Electrons at fillings 1/4, 2/5 and 4/5 of graphene's N = 1 Landau level, near a stronger dielectric

Spin-polarized electrons on the infinite plane are confined to graphene's N = 1 Landau level, with ν particles per flux quantum. Lengths are in magnetic lengths ℓ, and energies in e²/ℓ. A half-space with 3 times the host's permittivity begins at distance 1.5, which gives each unit charge an image −0.5. The pair potential is v(r) = 1/r − 0.5/√(r² + 9), with transform v̂(k) = 2π(1 − 0.5 exp(−3k))/k. The level's form factor is F = 1 − (1/4)x, with x = k². We bound ε, the least interaction energy per particle less the uniform mean field, in this projected model.

Bounds are rounded outwards: lower ones and their terms down, and upper ones (the trial states' energies) up. Gaps and percentages come from the printed numbers.

The guiding centres Rⱼ have a structure factor s = ⟨|Σⱼ exp(ik·Rⱼ)|²⟩/N ≥ 0, averaged over angles and without the mean density's peak. Write x = k² and [f] = ∫s f exp(−x/2) dx. A particle has on average aₘ = 2ν − 2(−1)ᵐ + [Lₘ] ≥ 0 partners of relative angular momentum m, with Laguerre's Lₘ(x). The statistics make aₘ = 0 for even m. Pairs of holes can't be negative in number either, so aₘ ≥ 8 − 4/ν for odd m. With U = (1 − (1/4)x)² v̂/(4π), ε = ε₀ + [U]/2, where ε₀ = −½∫U exp(−x/2) dx = −0.359895, rounded down. Since s ≥ 0, any W ≤ U has [W] ≤ [U]. A certificate is a W whose moment the constraints bound from below. Interval arithmetic proves each inequality for all x > 0.

Those are the pair constraints. For three-fermion operators O, ⟨O†O + OO†⟩ ≥ 0 gives matrix conditions on the same unknowns. T2 is for a pair with odd m and a hole with angular momentum j about it, up to some m + j. Its diagonal is aₘ/4 + [ψ] ≥ 1, where ψ = 2(i!/(i + l)!) xˡ Lᵢ⁽ˡ⁾(x)² exp(−x/2), i = min(m, j) and l = |m − j|. T1 is for three particles, up to some total angular momentum, and starts with 3a₁ + a₃ ≥ 16 − 16/(3ν).

ν = 1/4. Use T2 for m = 1 and j = 2, with ψ = x(2 − x)² exp(−x/2).
W = 0.2428L₀ + 0.114225L₁ + 0.0397L₂ + 0.0039L₃ + 0.0201ψ = 0.400625 − 0.205325x + 0.0514x²/2 − 0.0039x³/6 + 0.0201ψ ≤ U

x | 0.5 | 1 | 2 | 4 | 7.2 | 11.3 | 15
U | 0.5089 | 0.2742 | 0.0878 | 0 | 0.1192 | 0.4954 | 0.9763
W | 0.3219 | 0.2325 | 0.0876 | −0.0076 | 0.1189 | 0.4933 | 0.9377

So [W] = 0.34885 − 0.80125ν + 0.1092a₁ + 0.0039a₃ + 0.0201(a₁/4 + [ψ] − 1), and ε ≥ −0.35990 + 0.07426 = −0.28564.

ν = 2/5.
W = 0.2211L₀ + 0.0952L₁ + 0.0421L₂ + 0.0079L₃ = 0.3663 − 0.2031x + 0.0658x²/2 − 0.0079x³/6 ≤ U

x | 0.5 | 1 | 2 | 2.8 | 4 | 7.2 | 10 | 15
U | 0.5089 | 0.2742 | 0.0878 | 0.0268 | 0 | 0.1192 | 0.3557 | 0.9763
W | 0.2728 | 0.1948 | 0.0812 | 0.0267 | −0.0040 | 0.1181 | 0.3086 | 0.2786

So [W] ≥ 0.04822 + 0.0715a₁ + 0.0079(3a₁ + a₃ − 8/3), and ε ≥ −0.35990 + 0.02411 = −0.33579.

ν = 4/5.
W = 0.281L₀ + 0.133L₁ + 0.058L₂ + 0.013L₃ = 0.485 − 0.288x + 0.097x²/2 − 0.013x³/6 ≤ U

x | 0.5 | 1 | 1.8 | 4 | 7.6 | 10 | 15
U | 0.5089 | 0.2742 | 0.1117 | 0 | 0.1469 | 0.3557 | 0.9763
W | 0.3529 | 0.2433 | 0.1111 | −0.0297 | 0.1464 | 0.2883 | −0.2350

So [W] = 0.048 + 0.133(a₁ − 3) + 0.013(a₃ − 3), and ε ≥ −0.359895 + 0.024000 = −0.335895.

Upper bounds come from Hartree–Fock states. Uniform occupation gives νε₀, and each density wave adds its direct energy less its exchange. One crystal that converged poorly is left out.

State | ν = 1/4 | ν = 2/5 | ν = 4/5
uniform occupation | −0.0899 | −0.1439 | −0.28791
stripes | −0.2245 (period 4.5) | −0.2670 (period 4.1) | −0.32079 (period 4.9)
triangular Wigner crystal | −0.2592 | −0.2872 | −0.32966 (of holes)
triangular crystal of 2-particle bubbles | −0.1870 | −0.2608 | –
triangular crystal of 3-particle bubbles | −0.1210 | −0.2273 | –

Optimized lower bounds follow, first from the pair constraints up to a given m, and last with one group of them left out.

Constraints | ν = 1/4 | ν = 2/5 | ν = 4/5 | Time
s ≥ 0 alone | −0.3599 | −0.3599 | −0.35990 | –
m ≤ 1 | −0.3345 | −0.3554 | −0.35104 | 0.06 s
m ≤ 3 | −0.2867 | −0.3418 | −0.33579 | 0.2 s
m ≤ 5 | −0.2829 | −0.3385 | −0.33364 | 0.1 s
m ≤ 7 | −0.2829 | −0.3385 | −0.33331 | 0.1 s
m ≤ 11 | −0.2825 | −0.3373 | −0.33331 | 0.4 s
m ≤ 15 | −0.2822 | −0.3372 | −0.33326 | 0.5 s
m ≤ 19 | −0.2821 | −0.3372 | −0.33322 | 0.2 s
pairs and T1 to 15 | −0.2821 | −0.3340 | −0.33322 | 0.4 s
pairs and T2 to 4 | −0.2821 | −0.3372 | −0.33322 | 0.3 s
pairs and T2 to 10 | −0.2807 | −0.3260 | −0.33312 | 0.6 s
pairs and T1 to 15 and T2 to 16 | −0.2777 | −0.3245 | −0.33283 | 2.4 s
m ≤ 19 without the statistics' zeros | −0.2825 | −0.3414 | −0.33326 | –
m ≤ 19 without aₘ ≥ 0 | −0.3533 | −0.3546 | −0.33322 | –
m ≤ 19 without hole pairs | – | – | −0.35812 | –

With gaps relative to the best trial state's gain over uniform occupation:
At ν = 1/4, −0.2777 ≤ ε ≤ −0.2592 (11%); T1 and T2 close 19% of the gap that pairs leave.
At ν = 2/5, −0.3245 ≤ ε ≤ −0.2872 (26%); T1 and T2 close 25% of the gap that pairs leave.
At ν = 4/5, −0.33283 ≤ ε ≤ −0.32966 (7.6%); T1 and T2 close 11% of the gap that pairs leave.

The first amplitudes at the relaxations' optima are uncertified, and 0 means under 0.0005.

m | 1 | 3 | 5 | 7
pseudopotential Vₘ | 0.370 | 0.191 | 0.135 | 0.109
ν = 1/4: aₘ with pair constraints | 0 | 0 | 0.60 | 5.27
with T1 and T2 | 0 | 0 | 2.32 | 1.03
in the best trial state | 0.06 | 0.54 | 1.42 | 1.78
ν = 2/5: aₘ with pair constraints | 0 | 2.04 | 4.32 | 0.12
with T1 and T2 | 0.06 | 2.94 | 1.82 | 0.80
in the best trial state | 0.58 | 2.01 | 2.11 | 1.28
ν = 4/5: aₘ with pair constraints | 3.00 | 3.00 | 3.00 | 3.21
with T1 and T2 | 3.00 | 3.00 | 3.08 | 3.30
in the best trial state | 3.00 | 3.04 | 3.18 | 3.35